Lowest level of a polyomino of 19 squares with repulsive, free and hard walls

· A · · · ·
B C · · · ·
D E F G · ·
H I J K L ·
M N O P Q R
· S · · · ·

In the union of these 19 unit squares, a particle has the energy ∫|∇ψ|² + ∮αψ², so that ∂ψ/∂n + αψ = 0 on the boundary. Here α = ∞ (hard, ψ = 0) along the left of BDHM, the top of B and the top of A; α = 0 (free, or Neumann) along the right of S, the left of A and the top of R; and α = 5 on every other wall. Bound the lowest eigenvalue λ, in the continuum. How does λ respond to a change of one wall?

Bounds are rounded outwards (lower ones down, upper ones up). Gaps come from the printed bounds.

Along a straight run of squares, the energy per unit probability is at least the lowest level of an interval with the same length and end coefficients.

direction | runs | length | α at the ends | level ≥
along x | A, S | 1 | 0, 5 | 1.726
along x | BC | 2 | 5, ∞ | 2.048
along x | DEFG | 4 | 5, ∞ | 0.559
along x | HIJKL | 5 | 5, ∞ | 0.365
along x | MNOPQR | 6 | 5, ∞ | 0.256
along y | ACEINS | 6 | 5, ∞ | 0.256
along y | BDHM | 4 | 5, ∞ | 0.559
along y | FJO, GKP | 3 | 5, 5 | 0.856
along y | LQ | 2 | 5, 5 | 1.726
along y | R | 1 | 0, 5 | 1.726

No square's two runs are cheaper than N's, so slicing gives λ ≥ 0.512.

From above, try a piecewise bilinear ψ with these corner values:

 ·  0  0  ·  ·  ·  ·
 0  0  0  ·  ·  ·  ·
 0  7  4  3  0  ·  ·
 0 12 18 15  4  0  ·
 0 12 18 15  9  2  0
 0  3  6  3  2  1  0
 ·  0  1  ·  ·  ·  ·

Summed over A to S, ∫|∇ψ|² = (0 + 196 + 204 + 604 + 636 + 1042 + 742 + 864 + 216 + 54 + 496 + 264 + 540 + 792 + 918 + 640 + 228 + 16 + 124)/6 = 4288/3 and ∫ψ² = (0 + 196 + 372 + 1108 + 4080 + 4120 + 1444 + 1728 + 8208 + 9828 + 4402 + 636 + 756 + 3816 + 4428 + 2206 + 546 + 28 + 286)/36 = 12047/9. The integral of ψ² is 69 where α = 5. So λ ≤ 15969/12047 ≤ 1.326.

Hersch's method gives each shared edge its own number p, and adds p∫ψ² over that edge to the energy on one side and −p∫ψ² on the other, which changes nothing in total. Each square then separates into intervals with these Robin coefficients at their ends (α at walls), and λ is at least the lowest square's level. The table gives each interval's two coefficients and its ground state, with rounded constants and coordinates measured within the square, and adds up the exact levels, each rounded down.

square | x ends: ground state | y ends: ground state | level ≥
A | (0, 5): cos(1.31x) | (−1.18, ∞): sinh(0.748(1−y)) | 1.726 − 0.560 = 1.166
B | (∞, −0.87): sin(0.616x) | (−0.72, ∞): sin(0.891(1−y)) | 0.380 + 0.794 = 1.174
C | (0.87, 5): sin(1.71(1−x) + 0.33) | (−1.31, 1.18): cosh(1.32(1−y) + 1.4) | 2.928 − 1.744 = 1.184
D | (∞, −0.68): sin(0.949x) | (−0.24, 0.72): cos(0.514y + 0.44) | 0.900 + 0.264 = 1.164
E | (0.68, 0.15): cos(0.850x − 0.67) | (−0.31, 1.31): sin(0.665(1−y) + 0.47) | 0.721 + 0.442 = 1.163
F | (−0.15, 0.44): cos(0.452x + 0.32) | (−0.41, 5): sin(0.981(1−y) + 0.19) | 0.204 + 0.962 = 1.166
G | (−0.44, 5): sin(0.949(1−x) + 0.19) | (−0.72, 5): sin(0.526(1−y) + 0.10) | 0.900 + 0.277 = 1.177
H | (∞, −0.77): sin(0.812x) | (0.29, 0.24): cos(0.712y − 0.39) | 0.659 + 0.506 = 1.165
I | (0.77, −0.07): cos(0.721x − 0.82) | (0.37, 0.31): cos(0.802y − 0.43) | 0.520 + 0.642 = 1.162
J | (0.07, 0.41): cos(0.661x − 0.11) | (0.37, 0.41): cos(0.855y − 0.41) | 0.436 + 0.731 = 1.167
K | (−0.41, 1.1): sin(0.440(1−x) + 0.38) | (0.37, 0.72): cos(0.988y − 0.36) | 0.193 + 0.976 = 1.169
L | (−1.1, 5): sinh(0.845(1−x) + 0.17) | (0.1, 5): sin(1.38(1−y) + 0.27) | −0.714 + 1.890 = 1.176
M | (∞, −1.01): sinh(0.173x) | (5, −0.29): sin(1.10y + 0.22) | −0.031 + 1.201 = 1.170
N | (1.01, 0.16): cos(0.969x − 0.81) | (1.04, −0.37): sin(0.482y + 0.43) | 0.939 + 0.232 = 1.171
O | (−0.16, 0.34): cos(0.344x + 0.44) | (5, −0.37): sin(1.02y + 0.20) | 0.118 + 1.044 = 1.162
P | (−0.34, 0.72): sin(0.346(1−x) + 0.45) | (5, −0.37): sin(1.02y + 0.20) | 0.119 + 1.044 = 1.163
Q | (−0.72, 1.04): sinh(0.623(1−x) + 0.69) | (5, −0.1): sin(1.25y + 0.24) | −0.389 + 1.553 = 1.164
R | (−1.04, 5): sinh(0.738(1−x) + 0.15) | (5, 0): cos(1.31(1−y)) | −0.546 + 1.726 = 1.180
S | (5, 0): cos(1.31(1−x)) | (5, −1.04): sinh(0.738y + 0.15) | 1.726 − 0.546 = 1.180

Hence λ ≥ 1.162, set by I and O. Subdividing tightens this. Each row below uses the optimal p on its grid for the lower bound, and Rayleigh–Ritz with piecewise biquadratic functions for the upper one. Graded parts grow as 1:3:5:… from both ends.

parts per side | numbers p | functions | lower | upper | gap/upper | time
1 | 26 | 87 | 1.167 | 1.206 | 3.2% | 10 ms
2 equal | 128 | 327 | 1.184 | 1.201 | 1.4% | 30 ms
4 graded | 560 | 1263 | 1.1938 | 1.1990 | 0.43% | 80 ms
8 graded | 2336 | 4959 | 1.1970 | 1.1986 | 0.13% | 0.3 s
16 graded | 9536 | 19647 | 1.19799 | 1.19848 | 0.041% | 1.6 s

With a single wall changed, the same two methods give these enclosures of λ, for seven of the 16 walls.

wall | α | lower | upper
top of B | ∞ → 0 | 1.185 | 1.186
top of R | 0 → ∞ | 1.201 | 1.203
top of A | ∞ → 0 | 1.196 | 1.198
right of S | 0 → ∞ | 1.234 | 1.238
left of BDHM | ∞ → 0 | 0.7359 | 0.7369
left of A | 0 → ∞ | 1.199 | 1.200
right of R | 5 → 0 | 1.195 | 1.197